Which solvable potential comes closest to a sum of two powers?

In the continuum in three dimensions, H = −∇² + V(r) (ħ = 1, mass ½), with V(r) = r^(3/2) + r. With n radial nodes, bound the levels (n = 0, ℓ = 3), (n = 1, ℓ = 2), (n = 0, ℓ = 6) and (n = 2, ℓ = 3) by pointwise comparison with solvable potentials. Errors, in brackets, are relative to the kinetic energy.

Bounds are rounded outwards (lower ones down, upper ones up). Errors and the gap come from the printed numbers.

Let U be V plus the centrifugal term. If U − W ≥ c everywhere, min–max puts each level above c plus W's level, and U − W ≤ c puts it below. Each c is proved in interval arithmetic, for rounded parameters. Only some of the forms tried are listed. On each side the last is the best, leaving aside any that barely improves on a simpler one. Errors are measured from the middle of the node count's interval.

For n = 0, ℓ = 3, U = r^(3/2) + r + 12/r², and a validated node count gives 9.4757 < E < 9.4758, with a kinetic energy near 3.74.
- The Coulomb form, W = s(s − 1)/r² − b/r, has the level −b²/(2n + 2s)². With s = 4 and b = 14.8: W = 12/r² − 14.8/r and U − W ≥ 12.186, tightest at r ≈ 2.2. Adding −(14.8/8)² ≈ −3.423 gives E ≥ 8.76 (19%).
- The Pöschl–Teller form, W = α²s(s − 1)/sinh²(αr) − α²b(b + 1) sech²(αr), has the level −α²(b − s − 2n)² if b > s + 2n. With α = 0.18, s = 3.86 and b = 27.9: W = 0.35768304/sinh²(0.18r) − 26.124444 sech²(0.18r) and U − W ≥ 28.1882, tightest at r ≈ 1.6. Adding −(0.18·24.04)² ≈ −18.7247 gives E ≥ 9.463 (0.34%).
- From below, the search found no gain from moving s away from 4 in the Coulomb form.
- The oscillator form, W = s(s − 1)/r² + b²r², has the level b(4n + 2s + 1). With s = 4 and b = 0.841: W = 12/r² + 0.707281r² and U − W ≤ 2.047, tightest at r ≈ 2.3. Adding 0.841·9 ≈ 7.569 gives E ≤ 9.62 (3.9%).
- The trigonometric Rosen–Morse form, W = s(s − 1)α²/sin²(αr) − bα cot(αr), has the level −b²/(2n + 2s)² + α²(n + s)² inside a wall at π/α. With α = 0.49, s = 5.02 and b = 13.7: W = 4.84531404/sin²(0.49r) − 6.713 cot(0.49r) and U − W ≤ 5.3265, tightest at r ≈ 1.6 and 2.8. Adding 2.4598² − (13.7/10.04)² ≈ 4.1886 gives E ≤ 9.516 (1.1%).
- From above, the search found no gain from moving s away from 4 in the oscillator form.
The gap is 1.4%. This is how far the two best curves lie from U:
r | 1.2 | 1.7 | 2.2 | 2.8 | 3.5
probability inside r | 2% | 16% | 48% | 83% | 98%
Pöschl–Teller, below | 0.0539 | 0.0009 | 0.0098 | 0.0024 | 0.0371
trigonometric Rosen–Morse, above | 0.1565 | 0.0046 | 0.0217 | 0.0002 | 0.2213

For n = 1, ℓ = 2, U = r^(3/2) + r + 6/r², and a validated node count gives 10.9026 < E < 10.9027, with a kinetic energy near 4.32.
- Coulomb, with s = 3 and b = 14.8: W = 6/r² − 14.8/r and U − W ≥ 12.186, tightest at r ≈ 2.2. Adding −(14.8/8)² ≈ −3.423 gives E ≥ 8.76 (50%).
- Pöschl–Teller, with α = 0.19, s = 2.89 and b = 25.8: W = 0.19718181/sinh²(0.19r) − 24.960984 sech²(0.19r) and U − W ≥ 26.6464, tightest at r ≈ 3.1. Adding −(0.19·20.91)² ≈ −15.7839 gives E ≥ 10.862 (0.94%).
- Oscillator, with s = 3 and b = 0.809: W = 6/r² + 0.654481r² and U − W ≤ 2.369, tightest at r ≈ 2.6. Adding 0.809·11 ≈ 8.899 gives E ≤ 11.27 (8.5%).
- Trigonometric Rosen–Morse, with α = 0.5, s = 4.06 and b = 12.7: W = 3.1059/sin²(0.5r) − 6.35 cot(0.5r) and U − W ≤ 6.222, tightest at r ≈ 1.2 and 3.2. Adding 2.53² − (12.7/10.12)² ≈ 4.826 gives E ≤ 11.05 (3.4%).

For n = 0, ℓ = 6, U = r^(3/2) + r + 42/r², and a validated node count gives 14.28412 < E < 14.28413, with a kinetic energy near 5.68.
- Coulomb, with s = 7 and b = 32.5: W = 42/r² − 32.5/r and U − W ≥ 19.029, tightest at r ≈ 3.0. Adding −(32.5/14)² ≈ −5.38903 gives E ≥ 13.63 (12%).
- Pöschl–Teller, with α = 0.13, s = 6.76 and b = 48.4: W = 0.65804544/sinh²(0.13r) − 40.407224 sech²(0.13r) and U − W ≥ 43.58028, tightest at r ≈ 2.5. Adding −(0.13·41.64)² ≈ −29.30273 gives E ≥ 14.2775 (0.12%).
- Oscillator, with s = 7 and b = 0.761: W = 42/r² + 0.579121r² and U − W ≤ 2.995, tightest at r ≈ 3.2. Adding 0.761·15 ≈ 11.415 gives E ≤ 14.41 (2.2%).
- Trigonometric Rosen–Morse, with α = 0.34, s = 9 and b = 33.2: W = 8.3232/sin²(0.34r) − 11.288 cot(0.34r) and U − W ≤ 8.3428, tightest at r ≈ 2.5 and 3.8. Adding 3.06² − (33.2/18)² ≈ 5.9616 gives E ≤ 14.305 (0.37%).

For n = 2, ℓ = 3, U = r^(3/2) + r + 12/r², and a validated node count gives 15.3820 < E < 15.3821, with a kinetic energy near 6.14.
- Coulomb, with s = 4 and b = 26.4: W = 12/r² − 26.4/r and U − W ≥ 16.91, tightest at r ≈ 2.8. Adding −(26.4/12)² ≈ −4.840 gives E ≥ 12.07 (54%).
- Pöschl–Teller, with α = 0.14, s = 3.83 and b = 43.6: W = 0.21244244/sinh²(0.14r) − 38.113376 sech²(0.14r) and U − W ≥ 40.4034, tightest at r ≈ 1.5 and 4.3. Adding −(0.14·35.77)² ≈ −25.0781 gives E ≥ 15.325 (0.93%).
- Oscillator, with s = 4 and b = 0.746: W = 12/r² + 0.556516r² and U − W ≤ 3.237, tightest at r ≈ 3.4. Adding 0.746·17 ≈ 12.682 gives E ≤ 15.92 (8.8%).
- Trigonometric Rosen–Morse, with α = 0.4, s = 5.55 and b = 21.3: W = 4.0404/sin²(0.4r) − 8.52 cot(0.4r) and U − W ≤ 8.467, tightest at r ≈ 1.5 and 4.1. Adding 3.02² − (21.3/15.1)² ≈ 7.131 gives E ≤ 15.60 (3.5%).

By these comparisons, the step from (n = 0, ℓ = 3) up to (n = 1, ℓ = 2) is between 1.34 and 1.59, which proves their order.